Which excitation classes a density-matrix bound needs: nitrosyl cyanide (NCNO), (6e, 5o)

The model geometry is planar Cs, with these bond lengths in Å: N1–O 1.20; C–N1 1.31; C–N2 1.16. Angles: O–N1–C 130°, N2–C–N1 162°. Dihedral: O–N1–C–N2 180°. H is the Coulomb Hamiltonian of 6 electrons in the 5 natural orbitals of a ¹A′ CASSCF/cc-pVDZ solution, with 11 inner orbitals (11 a′) kept full. This finite model is defined by its integrals in double precision, and its lower bounds say nothing about the continuum.

Orbitals (Cs labels; main atomic weights):
1 (a′): mixed; O 2s 33%, N1 2s 26%, O 2p 21%
2 (a″): π(C–N); C 2p 45%, N2 2p 32%
3 (a″): π(N1–O); O 2p 50%, N1 2p 28%
4 (a″): π*(N1–O); O 2p 40%, N1 2p 37%
5 (a″): π*(C–N); C 2p 45%, N2 2p 33%

The determinant Φ with occupations |22200⟩ lies at −221.4855 hartree. E is H's lowest singlet eigenvalue, in millihartree (mEh) from there, and −E will be called the correlation energy. If operators are sorted by whether each index is filled or empty in Φ, which classes tighten the lower bound?

Energy bounds are rounded outwards (lower ones down, upper ones up). The gaps and percentages that follow come from the printed numbers.

⟨H⟩ is linear in the one- and two-electron density matrices (the moments), so its minimum under conditions that every state obeys is a lower bound, here certified in interval arithmetic. The minimizing moments are called the optimum. With annihilators a, occupations n = a†a and their total N, ⟨B†B⟩ ≥ 0 for any linear combination B of monomials aa (D), a†a† (Q) or a†a (G). For aaa (T1) or a†aa (T2), the three-electron terms cancel in ⟨B†B + BB†⟩ ≥ 0. The moments are spin-invariant, and obey the sum rules ⟨X(N − 6)⟩ = ⟨XS_z⟩ = 0 for X = 1 or a†a.

Full CI (30 ¹A′ functions) gives a state Ψ with the leading weights |22200⟩ 0.900, |22020⟩ 0.051, |21111⟩ 0.022, |20202⟩ 0.0084, |20220⟩ 0.0047, |20211⟩ 0.0038 and occupations 1.995, 1.938, 1.863, 0.148, 0.056. Ψ proves E ≤ −84.5439 and is numerically exact, so a lower bound's gap to that is its own slack. DQG gives E ≥ −86.406 in 0.03 s, a gap of 1.8621 mEh, or 2.2% of the correlation energy.

Write o for an annihilator on the filled orbitals 1, 2 and 3, and v for one on the empty 4 and 5. The column Φ has ⟨B†B⟩, or ⟨B†B + BB†⟩, in Φ for a monomial B on distinct spin orbitals. Moments are uncertified. Barring one class of monomials from the B of DQG gives:
class | monomials | Φ | E ≥ without it | factor on the gap
oo (D) | C(6,2) = 15 | 1 | −87.37 | ×1.52
ov (D) | 6×4 = 24 | 0 | −86.99 | ×1.31
vv (D) | C(4,2) = 6 | 0 | −87.51 | ×1.59
o†o† (Q) | C(6,2) = 15 | 0 | −89.89 | ×2.87
o†v† (Q) | 6×4 = 24 | 0 | −87.36 | ×1.51
v†v† (Q) | C(4,2) = 6 | 1 | −89.51 | ×2.67
o†o (G) | 6×6 = 36 | 0 | −90.53 | ×3.21
o†v (G) | 6×4 = 24 | 0 | −107.9 | ×12.5
v†o (G) | 4×6 = 24 | 1 | −106.6 | ×11.8
v†v (G) | 4×4 = 16 | 0 | −90.21 | ×3.04

Without vv, the optimum violates D, for example on orbitals 2 [π(C–N)] and 5 [π*(C–N)]. Take B₁ = a₂↓a₂↑ and B₂ = a₅↓a₅↑.
rounded mean of | Ψ | optimum
B₁†B₁ = n₂↑n₂↓ | 0.9567 | 0.9576
B₂†B₂ = n₅↑n₅↓ | 0.0140 | 0.0120
B₁†B₂ = a†₂↑a†₂↓a₅↓a₅↑ | −0.0961 | −0.1177
In the last column the cross term's size exceeds the Cauchy–Schwarz limit √(0.9576×0.0120) = 0.1072. For B = B₁ + 7B₂, ⟨B†B⟩ = 0.9576 + 49×0.0120 − 14×0.1177 = −0.1022, against 0.2973 in Ψ.

Without o†o†, the optimum violates Q, for example on orbitals 1 [mixed], 3 [π(N1–O)] and 4 [π*(N1–O)]. Take B₁ = a†₄↑a†₄↓, B₂ = a†₃↑a†₃↓ and B₃ = a†₁↑a†₁↓.
rounded mean of | Ψ | optimum
B₁†B₁ = (1−n₄↑)(1−n₄↓) = 1 − n₄↑ − n₄↓ + n₄↑n₄↓ | 0.912 | 0.909
B₂†B₂ = (1−n₃↑)(1−n₃↓) = 1 − n₃↑ − n₃↓ + n₃↑n₃↓ | 0.056 | 0.063
B₃†B₃ = (1−n₁↑)(1−n₁↓) = 1 − n₁↑ − n₁↓ + n₁↑n₁↓ | 0.002 | 0.005
B₁†B₂ = a₄↓a₄↑a†₃↑a†₃↓ = a†₃↑a†₃↓a₄↓a₄↑ | −0.218 | −0.230
B₁†B₃ = a₄↓a₄↑a†₁↑a†₁↓ = a†₁↑a†₁↓a₄↓a₄↑ | −0.039 | −0.054
B₂†B₃ = a₃↓a₃↑a†₁↑a†₁↓ = a†₁↑a†₁↓a₃↓a₃↑ | 0.011 | −0.022
For B = B₁ + 3B₂ + 3B₃, the last column gives ⟨B†B⟩ = 0.909 + 9×0.063 + 9×0.005 − 6×0.230 − 6×0.054 − 18×0.022 = −0.579, against 0.090 in Ψ.

Without o†v, the optimum violates G, for example on orbitals 2 [π(C–N)], 3 [π(N1–O)], 4 [π*(N1–O)] and 5 [π*(C–N)]. Take B₁ = a†₄↑a₂↑, B₂ = a†₄↓a₂↓ and B₃ = a†₃↑a₅↑.
rounded mean of | Ψ | optimum
B₁†B₁ = n₂↑(1−n₄↑) = n₂↑ − n₂↑n₄↑ | 0.911 | 0.928
B₂†B₂ = n₂↓(1−n₄↓) = n₂↓ − n₂↓n₄↓ | 0.911 | 0.928
B₃†B₃ = (1−n₃↑)n₅↑ = n₅↑ − n₃↑n₅↑ | 0.013 | 0.050
B₁†B₂ = a†₂↑a₄↑a†₄↓a₂↓ = −a†₂↑a†₄↓a₄↑a₂↓ | 0.004 | 0.001
B₁†B₃ = a†₂↑a₄↑a†₃↑a₅↑ = a†₂↑a†₃↑a₅↑a₄↑ | −0.025 | −0.213
B₂†B₃ = a†₂↓a₄↓a†₃↑a₅↑ = a†₂↓a†₃↑a₅↑a₄↓ | −0.082 | −0.187
For B = B₁ + B₂ + 4B₃, the last column gives ⟨B†B⟩ = 0.928 + 0.928 + 16×0.050 + 2×0.001 − 8×0.213 − 8×0.187 = −0.542, against 1.182 in Ψ.

Now add one three-index class to DQG. An eigenvalue is the least value of a condition's mean square over B with coefficients of norm 1, here at the DQG optimum (– if above −10⁻⁵).
class | monomials | Φ | eigenvalue | E ≥ | gap closed
ooo (T1) | C(6,3) = 20 | 1 | – | −86.406 | 0%
oov (T1) | C(6,2)×4 = 60 | 0 | −0.0045 | −85.517 | 48%
ovv (T1) | 6×C(4,2) = 36 | 0 | −0.0041 | −85.978 | 23%
vvv (T1) | C(4,3) = 4 | 1 | – | −86.406 | 0%
o†oo (T2) | 6×C(6,2) = 90 | 0 | −0.00001 | −86.406 | 0%
o†ov (T2) | 6×6×4 = 144 | 0 | −0.0068 | −85.377 | 55%
o†vv (T2) | 6×C(4,2) = 36 | 1 | – | −86.406 | 0%
v†oo (T2) | 4×C(6,2) = 60 | 1 | – | −86.406 | 0%
v†ov (T2) | 4×6×4 = 96 | 0 | −0.0059 | −85.559 | 45%
v†vv (T2) | 4×C(4,2) = 24 | 0 | – | −86.406 | 0%

Within o†ov, the DQG optimum violates T2, for example on orbitals 2 [π(C–N)], 3 [π(N1–O)], 4 [π*(N1–O)] and 5 [π*(C–N)]. Take B₁ = a†₂↓a₅↑a₃↑, B₂ = a†₂↓a₅↑a₂↑ and B₃ = a†₂↓a₄↑a₂↑ (braces are anticommutators).
rounded mean of | Ψ | DQG
{B₁†, B₁} = (1−n₂↓)n₃↑n₅↑ + n₂↓(1−n₃↑)(1−n₅↑) = n₂↓ − n₂↓n₃↑ − n₂↓n₅↑ + n₃↑n₅↑ | 0.0625 | 0.0609
{B₂†, B₂} = n₂↑(1−n₂↓)n₅↑ + (1−n₂↑)n₂↓(1−n₅↑) | 0.0153 | 0.0126
{B₃†, B₃} = n₂↑(1−n₂↓)n₄↑ + (1−n₂↑)n₂↓(1−n₄↑) | 0.0082 | 0.0031
{B₁†, B₂} = [(1−n₂↓)n₅↑ − n₂↓(1−n₅↑)]a†₃↑a₂↑ = −(n₂↓ − n₅↑)a†₃↑a₂↑ | 0.0139 | 0.0103
{B₁†, B₃} = [(1−n₂↓) + n₂↓]a†₃↑a†₅↑a₄↑a₂↑ = a†₃↑a†₅↑a₄↑a₂↑ | −0.0164 | −0.0143
{B₂†, B₃} = [n₂↑(1−n₂↓) − (1−n₂↑)n₂↓]a†₅↑a₄↑ = (n₂↑ − n₂↓)a†₅↑a₄↑ | 0.0014 | 0.0023
For B = B₁ − B₂ + 3B₃, the last column gives ⟨B†B + BB†⟩ = 0.0609 + 0.0126 + 9×0.0031 − 2×0.0103 − 6×0.0143 − 6×0.0023 = −0.0188, against 0.0170 in Ψ. Alone, this 3×3 block gives E ≥ −86.273, closing 7.1% of the gap.

Two classes in the same B also bring their cross terms. The best six of the 21 pairs within T1 or T2:
pair | their separate shares | E ≥ | gap closed
o†ov with v†ov | 55% and 45% | −85.123 | 69%
o†ov with v†oo | 55% and 0% | −85.159 | 67%
o†vv with v†ov | 0% and 45% | −85.191 | 65%
oov with ovv | 48% and 23% | −85.212 | 64%
o†ov with v†vv | 55% and 0% | −85.289 | 60%
ooo with ovv | 0% and 23% | −85.296 | 60%

Across o†ov and v†ov, the DQG optimum violates T2, for example on orbitals 2 [π(C–N)], 3 [π(N1–O)], 4 [π*(N1–O)] and 5 [π*(C–N)]. Take B₁ = a†₃↓a₄↑a₂↑, B₂ = a†₅↓a₄↑a₃↑ and B₃ = a†₃↓a₅↑a₃↑.
rounded mean of | Ψ | DQG
{B₁†, B₁} = n₂↑(1−n₃↓)n₄↑ + (1−n₂↑)n₃↓(1−n₄↑) = n₃↓ − n₂↑n₃↓ + n₂↑n₄↑ − n₃↓n₄↑ | 0.06242 | 0.06039
{B₂†, B₂} = n₃↑n₄↑(1−n₅↓) + (1−n₃↑)(1−n₄↑)n₅↓ | 0.00961 | 0.00815
{B₃†, B₃} = n₃↑(1−n₃↓)n₅↑ + (1−n₃↑)n₃↓(1−n₅↑) | 0.00816 | 0.00339
{B₁†, B₂} = −[n₄↑ + (1−n₄↑)]a†₂↑a†₅↓a₃↓a₃↑ = −a†₂↑a†₅↓a₃↓a₃↑ | −0.00042 | −0.00037
{B₁†, B₃} = [(1−n₃↓) + n₃↓]a†₂↑a†₄↑a₅↑a₃↑ = a†₂↑a†₄↑a₅↑a₃↑ | −0.01645 | −0.01429
{B₂†, B₃} = [n₃↑ + (1−n₃↑)]a†₃↓a†₄↑a₅↓a₅↑ = a†₃↓a†₄↑a₅↓a₅↑ | −0.00027 | −0.00073
For B = 2B₁ + B₂ + 8B₃, the last column gives ⟨B†B + BB†⟩ = 4×0.06039 + 0.00815 + 64×0.00339 − 4×0.00037 − 32×0.01429 − 16×0.00073 = −0.00377, against 0.24913 in Ψ. Alone, this 3×3 block gains next to nothing.

Across o†ov and v†oo, the DQG optimum violates T2, for example on orbitals 2 [π(C–N)], 3 [π(N1–O)], 4 [π*(N1–O)] and 5 [π*(C–N)]. Take B₁ = a†₅↓a₃↑a₂↑, B₂ = a†₃↓a₄↑a₂↑ and B₃ = a†₃↓a₅↑a₃↑.
rounded mean of | Ψ | DQG
{B₁†, B₁} = n₂↑n₃↑(1−n₅↓) + (1−n₂↑)(1−n₃↑)n₅↓ = n₅↓ + n₂↑n₃↑ − n₂↑n₅↓ − n₃↑n₅↓ | 0.9033 | 0.9141
{B₂†, B₂} = n₂↑(1−n₃↓)n₄↑ + (1−n₂↑)n₃↓(1−n₄↑) | 0.0624 | 0.0604
{B₃†, B₃} = n₃↑(1−n₃↓)n₅↑ + (1−n₃↑)n₃↓(1−n₅↑) | 0.0082 | 0.0034
{B₁†, B₂} = −[n₂↑ + (1−n₂↑)]a†₃↑a†₃↓a₅↓a₄↑ = −a†₃↑a†₃↓a₅↓a₄↑ | 0.0285 | 0.0297
{B₁†, B₃} = [n₃↑ + (1−n₃↑)]a†₂↑a†₃↓a₅↓a₅↑ = a†₂↑a†₃↓a₅↓a₅↑ | 0.0315 | 0.0334
{B₂†, B₃} = [(1−n₃↓) + n₃↓]a†₂↑a†₄↑a₅↑a₃↑ = a†₂↑a†₄↑a₅↑a₃↑ | −0.0164 | −0.0143
For B = B₁ − 4B₂ − 14B₃, the last column gives ⟨B†B + BB†⟩ = 0.9141 + 16×0.0604 + 196×0.0034 − 8×0.0297 − 28×0.0334 − 112×0.0143 = −0.2275, against 0.5621 in Ψ. Alone, this 3×3 block gives E ≥ −86.325, closing 4.3% of the gap.

From the best pair, classes are added according to the eigenvalue that they expose at the last optimum.
added | eigenvalue | spin-adapted operators | E ≥ | gap over −E | DQG gap closed | seconds
o†ov, v†ov | −0.0070 | 90 | −85.123 | 0.68% | 69% | 0.06
v†oo | −0.0017 | 114 | −84.746 | 0.24% | 89% | 0.06
v†vv | −0.00039 | 124 | −84.6073 | 0.075% | 97% | 0.07
o†vv | −0.00014 | 139 | −84.5607 | 0.020% | 99.1% | 0.08
o†oo, ooo, oov, ovv, vvv | not calculated | 225 | −84.5442 | 0.00035% | 99.98% | 0.2

With 40% of the operators, o†ov and v†ov bring 69% of what all of T1 and T2 bring.